Barta and Temple with polynomials for a quadratic-plus-quartic potential in a box

(a) A particle in the interval |x| < 1, with ψ = 0 on the boundary, has H = −d²/dx² + V with V = 2x² + 4x⁴ (ħ²/2m = 1). E₀ is its lowest energy among odd states. Enclose E₀.
(b) As in (a), with V = 12x² + 4x⁴.

Bounds are rounded outwards (lower ones down, upper ones up), the second level without V is rounded down, and energy variances are rounded up. Gaps and percentages come from the rounded numbers as printed.

(a) Writing ψ = xf(|x|) makes f a radial function in 3 dimensions, with ∇²f = f″ + 2f′/x and weight x². Below, x stands for |x|.

If f > 0 inside, Barta's inequality gives E₀ ≥ inf U, where U = Hf/f.

For f = (1 − x²)(1 − 3x²/7) = 1 − 10x²/7 + 3x⁴/7, Hf = 60/7 − 46x²/7 + 8x⁴/7 − 34x⁶/7 + 12x⁸/7, and
  (7 − 3x²)(U − 60/7) = 278x²/7 + 22x⁴ − 12x⁶ = x⁴(22 − 12x²) + 278x²/7 ≥ 0
so E₀ ≥ 60/7 > 8.571.

For f = (1 − x²)(1 − 4x²/5 + 13x⁴/50) = 1 − 9x²/5 + 53x⁴/50 − 13x⁶/50, Hf = 54/5 − 96x²/5 + 283x⁴/25 − 127x⁶/25 + 93x⁸/25 − 26x¹⁰/25, and
  (1 − x)(1 + x)(50 − 40x² + 13x⁴)(U − 54/5) = 12x² − 32x⁴/5 − 568x⁶/5 + 186x⁸ − 52x¹⁰ = x²(x² − 1/2)²[x²(134 − 52x²) + 7/5] + 32x²(x² − 77/128)² + 179x²/2560 ≥ 0
so E₀ ≥ 54/5 = 10.8.

Without V the second level of this sector is 4π² > 39. As
  V = 2x² + 4x⁴ ≥ 0
H's second level is E₁ ≥ 39 = ρ. If E₁ ≥ ρ, then (H − E₀)(H − ρ) ≥ 0, so a state of mean energy η < ρ and variance σ² gives Temple's bounds η − σ²/(ρ − η) ≤ E₀ ≤ η.

For f = 1 − 3x²/2 + x⁴/2, (H − 11)f = −2 + 17x²/2 − 9x⁴/2 − 5x⁶ + 2x⁸. Averaging over the normalized measure, ⟨xⁿ⟩ = 3/(n + 3). Then
  ‖f‖² = ⟨1 − 3x² + 13x⁴/4 − 3x⁶/2 + x⁸/4⟩ = 1 − 9/5 + 39/28 − 1/2 + 3/44 = 62/385
  (f, (H − 11)f) = ⟨−2 + 23x²/2 − 73x⁴/4 + 6x⁶ + 29x⁸/4 − 11x¹⁰/2 + x¹²⟩ = −2 + 69/10 − 219/28 + 2 + 87/44 − 33/26 + 1/5 = −67/5005
  ‖(H − 11)f‖² = ⟨4 − 34x² + 361x⁴/4 − 113x⁶/2 − 291x⁸/4 + 79x¹⁰ + 7x¹² − 20x¹⁴ + 4x¹⁶⟩ = 4 − 102/5 + 1083/28 − 113/6 − 873/44 + 237/13 + 7/5 − 60/17 + 12/19 = 327137/969969
so η = 11 + (−67/5005)/(62/385) = 8799/806 and σ² = (327137/969969)/(62/385) − (67/806)² < 2.09. Thus E₀ ≥ 8799/806 − 2.09/(39 − 8799/806) > 10.842.

So 10.842 ≤ E₀ ≤ 10.917, a gap of 0.76% of the kinetic energy (9.89). Numerically (uncertified) E₀ ≈ 10.8672. On the same scale the lower bounds 8.571, 10.800 and 10.842 miss it by 23%, 0.68% and 0.25%, and the upper by 0.50%.

(b) For f = (1 − x²)(1 − 3x²/7) = 1 − 10x²/7 + 3x⁴/7, Hf = 60/7 + 24x²/7 − 92x⁴/7 − 4x⁶/7 + 12x⁸/7, and
  (7 − 3x²)(U − 60/7) = 768x²/7 − 8x⁴ − 12x⁶ = x²(1 − x²)(20 + 12x²) + 628x²/7 ≥ 0
so E₀ ≥ 60/7 > 8.57.

For f = (1 − x²)(1 − 23x²/20 + 3x⁴/5) = 1 − 43x²/20 + 7x⁴/4 − 3x⁶/5, Hf = 129/10 − 23x² + 17x⁴/5 + 62x⁶/5 − x⁸/5 − 12x¹⁰/5, and
  (1 − x)(1 + x)(20 − 23x² + 12x⁴)(U − 129/10) = 947x²/10 − 767x⁴/2 + 2014x⁶/5 − 4x⁸ − 48x¹⁰ = x²(x² − 1/2)²[(1 − x²)(100 + 48x²) + 9839/60] + (5929/60)x²(x² − 83/154)² ≥ 0
so E₀ ≥ 129/10 = 12.9.

As
  V = 12x² + 4x⁴ ≥ 0
H's second level is E₁ ≥ 39 = ρ.

For f = 1 − 3x²/2 + x⁴/2, (H − 14)f = −5 + 23x² − 21x⁴ + 2x⁸. Averaging over the normalized measure, ⟨xⁿ⟩ = 3/(n + 3). Then
  ‖f‖² = ⟨1 − 3x² + 13x⁴/4 − 3x⁶/2 + x⁸/4⟩ = 1 − 9/5 + 39/28 − 1/2 + 3/44 = 62/385
  (f, (H − 14)f) = ⟨−5 + 61x²/2 − 58x⁴ + 43x⁶ − 17x⁸/2 − 3x¹⁰ + x¹²⟩ = −5 + 183/10 − 174/7 + 43/3 − 51/22 − 9/13 + 1/5 = −103/3003
  ‖(H − 14)f‖² = ⟨25 − 230x² + 739x⁴ − 966x⁶ + 421x⁸ + 92x¹⁰ − 84x¹² + 4x¹⁶⟩ = 25 − 138 + 2217/7 − 322 + 1263/11 + 276/13 − 84/5 + 12/19 = 151659/95095
so η = 14 + (−103/3003)/(62/385) = 33337/2418 and σ² = (151659/95095)/(62/385) − (515/2418)² < 9.86. Thus E₀ ≥ 33337/2418 − 9.86/(39 − 33337/2418) > 13.39.

So 13.39 ≤ E₀ ≤ 13.79, a gap of 4.0% of the kinetic energy (10.1). Numerically (uncertified) E₀ ≈ 13.489. On the same scale the lower bounds 8.57, 12.90 and 13.39 miss it by 49%, 5.8% and 0.98%, and the upper by 3.0%.